Frustrating spins 1 on a 6-site fragment of the face-centred cubic lattice

All 6 sites have spin s = 1. H = Σ J Sᵢ·Sⱼ over 8 bonds:
J = 1 on 1–3, 1–4, 2–3, 2–4, 3–5, 4–6
J = x on 3–4, 5–6
As x rises from 0, bound the first point x* at which the ground state's total spin changes.

Bounds are rounded outwards (lower ones down, upper ones up), and the intercepts and slopes of the states' lines are rounded up. Percentages come from the printed bounds.

Write H = A + xB. For x ≤ 0, Lieb–Mattis applies to the sublattices {1,2,5,6} and {3,4}, of spins 4×1 = 4 and 2×1 = 2, so S = 2. Let E be the lowest energy with S = 2, and F that of the other 6 sectors. Certified diagonalization (<0.1 s) gives, at x = 0:
S | multiplets | energy ≥ | slope ⟨B⟩ ≤
0 | 15 | −6.395 | −1.052
1 | 36 | −7.185 | −0.313
2 | 40 | −7.884 | 1.737
3 | 29 | −5.610 | 1.880
4 | 15 | −2.584 | 1.955
5 | 5 | 1.267 | 2.001
The one sector left out has energy ≥ 5.999.

Split B into solvable pieces:
  S₃·S₄ ≥ −1×(1 + 1) = −2
  S₅·S₆ ≥ −1×(1 + 1) = −2
So B ≥ −2 − 2 = −4. By Weyl, F ≥ −7.185 − 4x while E's state at x = 0 gives E ≤ −7.883 + 1.737x, so x* ≥ 0.698/5.737 ≥ 0.121.

E and F are concave, so they lie above their chords and below their states' lines ⟨A⟩ + x⟨B⟩. The spin holds while one of E's lines is under F's chords, and has changed once one of F's lines is under E's chords. A coarse scan first finds the spin changed at x = 0.5, so start there.
x = 0.5: E ≥ −7.126 with line −7.693 + 1.136x, and F ≥ −7.417 (S = 1) with line −7.083 − 0.665x.
  −7.693 + 1.136x minus F's chord is −0.508 at 0 and 0.292 at 0.5, so x* ≥ 0.5×0.508/0.8 ≥ 0.317.
  −7.083 − 0.665x minus E's chord is 0.801 at 0 and −0.2895 at 0.5, so x* ≤ 0.5×0.801/1.0905 ≤ 0.368.
x = 0.35: E ≥ −7.321 with line −7.819 + 1.428x, and F ≥ −7.328 (S = 1) with line −7.144 − 0.524x.
  −7.819 + 1.428x minus F's chord is −0.634 at 0 and 0.0088 at 0.35, so x* ≥ 0.35×0.634/0.6428 ≥ 0.3452.
  −7.144 − 0.524x minus E's chord is 0.74 at 0 and −0.0064 at 0.35, so x* ≤ 0.35×0.74/0.7464 ≤ 0.3470.
x = 0.346: E ≥ −7.326 with line −7.8219 + 1.4336x, and F ≥ −7.3258 (S = 1) with line −7.1453 − 0.5214x.
  [0, 0.346] is safe: at worst, at 0.346, −7.32587 < −7.32580.
  −7.8219 + 1.4336x minus F's chord is −0.0000744 at 0.346 and 0.00786 at 0.35, so x* ≥ 0.346 + 0.004×0.0000744/0.0079344 ≥ 0.3460.
  −7.1453 − 0.5214x minus E's chord is 0.0002956 at 0.346 and −0.00679 at 0.35, so x* ≤ 0.346 + 0.004×0.0002956/0.0070856 ≤ 0.3462.

So 0.3460 ≤ x* ≤ 0.3462. The width is 0.058% of the lower end, and Weyl's bound reached 35% of that end. To first order in x, S = 1 would cross at (−7.185 + 7.884)/(1.737 + 0.313) ≈ 0.341. Classical spins start to cant near 0.293. Further diagonalization finds a ground state with S = 1 at x = 0.347, 0.5, 1, 1.5 and 2; S = 2 at x = 3, 5 and 10.